Spectral gap of a quantum graph with 13 vertices and 19 wires

The wires are AB, CH, EH, GJ, IK of length 1; AI, AK, BD, CL, HJ, JK of length 2; DE of length 3; AJ, BC, DM, EF, EG, FG, FI of length 4. The Hamiltonian is −d²/dx², with ψ continuous and outgoing slopes that add up to zero at each vertex, so λ₁ = 0. Bound the gap λ₂. How far does it fall when a wire is cut at its midpoint?

Bounds are rounded outwards (lower ones down, upper ones up). Percentages and ratios come from the printed bounds.

Cutting CL or DM disconnects the graph, so rearrangement compares it only with an interval of the same length 48 (Nicaise): λ₂ ≥ π²/2304 ≥ 0.00428.

From above, take ψ linear on each wire, with A = 0, B = 1, C = 0, D = 3, E = 0, F = −2, G = −1, H = 0, I = −1, J = −1, K = −1, L = 0, M = 7.

wire | ℓ | ∫ψ′² | ∫ψ | ∫ψ²
AB | 1 | 1 | 1/2 | 1/3
AI | 2 | 1/2 | −1 | 2/3
AJ | 4 | 1/4 | −2 | 4/3
AK | 2 | 1/2 | −1 | 2/3
BC | 4 | 1/4 | 2 | 4/3
BD | 2 | 2 | 4 | 26/3
CH | 1 | 0 | 0 | 0
CL | 2 | 0 | 0 | 0
DE | 3 | 3 | 9/2 | 9
DM | 4 | 4 | 20 | 316/3
EF | 4 | 1 | −4 | 16/3
EG | 4 | 1/4 | −2 | 4/3
EH | 1 | 0 | 0 | 0
FG | 4 | 1/4 | −6 | 28/3
FI | 4 | 1/4 | −6 | 28/3
GJ | 1 | 0 | −1 | 1
HJ | 2 | 1/2 | −1 | 2/3
IK | 1 | 0 | −1 | 1
JK | 2 | 0 | −2 | 2
all | 48 | 55/4 | 4 | 472/3

With its mean removed, λ₂ ≤ (55/4)/(472/3 − 4²/48) = 55/628 ≤ 0.08758.

On all such functions, ∫ψ′² − 0.084∫ψ² has the diagonal (1.998, 1.554, 1.554, 0.8313, 1.497, 0.414, 1.248, 2.388, 1.554, 1.998, 1.86, 0.444, 0.138) and the off-diagonals −1.014 for ℓ = 1, −0.528 for ℓ = 2, −0.3753 for ℓ = 3 and −0.306 for ℓ = 4. Of its pivots 2.00, 1.04, 1.46, 0.547, 1.24, 0.338, 0.742, 0.057, −8.82, 6.72, 1.51, 0.209, 0.0033, one is negative, so these functions' gap exceeds 0.084. The rest of a general ψ vanishes at the vertices, adds its energy without a cross term, and costs at least π²/16. By Cauchy–Schwarz, 1/λ₂ ≤ 1/0.084 + 16/π², so λ₂ ≥ 0.07393. Dividing the wires into equal elements, the same two arguments give:

length | nodes | lower | upper | width/upper | time
1 | 42 | 0.07719 | 0.07781 | 0.80% | 2 ms
1/2 | 90 | 0.07727 | 0.07743 | 0.21% | 5 ms
1/4 | 186 | 0.077296 | 0.077335 | 0.050% | 20 ms
1/8 | 378 | 0.0773020 | 0.0773116 | 0.012% | 0.1 s

On a wire of length ℓ, a solution of energy k² is fixed by its end values, which allows an exact count. The number of levels below k² is Σ⌊kℓ/π⌋ plus the number of negative Gaussian pivots of the vertex matrix with diagonal Σ cot kℓ and off-diagonals −1/sin kℓ.

Here every kℓ is below π, so only the pivots count.

k | pivots, A to M | count
0.27803 | 7.22, 3.77, 5.28, 2.00, 4.49, 1.20, 2.60, 0.158, −45.2, 23.2, 5.43, 0.773, 4.4×10⁻⁵ | 1
0.27804 | 7.22, 3.77, 5.28, 2.00, 4.49, 1.20, 2.60, 0.157, −45.6, 23.2, 5.43, 0.773, −3.7×10⁻⁵ | 2

The count alone gives 0.0773006 ≤ λ₂ ≤ 0.0773063, and its lower bound is 18 times the first one. The elements' best lower bound is sharper, so in all 0.0773020 ≤ λ₂ ≤ 0.0773063.

A cut only removes a constraint, so it cannot raise λ₂. The same count is repeated for each wire that lies on a loop.

cut | trial ψ at its vertices | new λ₂ ≥ | new λ₂ ≤ | change of midpoint
DE | 3, 0 | 0.043613 | 0.043614 | −44%
BD | 1, 3 | 0.040104 | 0.040105 | −48%
EF | 0, −2 | 0.061719 | 0.061720 | −20%
AB | 0, 1 | 0.041204 | 0.041205 | −47%
AI | 0, −1 | 0.072831 | 0.072832 | −5.8%
AJ | 0, −1 | 0.075416 | 0.075417 | −2.4%
AK | 0, −1 | 0.074562 | 0.074563 | −3.5%
BC | 1, 0 | 0.071131 | 0.071132 | −8.0%
EG | 0, −1 | 0.072225 | 0.072226 | −6.6%
FG | −2, −1 | 0.074828 | 0.074829 | −3.2%
FI | −2, −1 | 0.067683 | 0.067684 | −12%
HJ | 0, −1 | 0.070189 | 0.070190 | −9.2%
CH | 0, 0 | 0.046822 | 0.046823 | −39%
EH | 0, 0 | 0.072693 | 0.072694 | −6.0%
GJ | −1, −1 | 0.067893 | 0.067894 | −12%
IK | −1, −1 | 0.076831 | 0.076832 | −0.61%
JK | −1, −1 | 0.077219 | 0.077220 | −0.11%

Among these, the largest fall is 48%, for BD.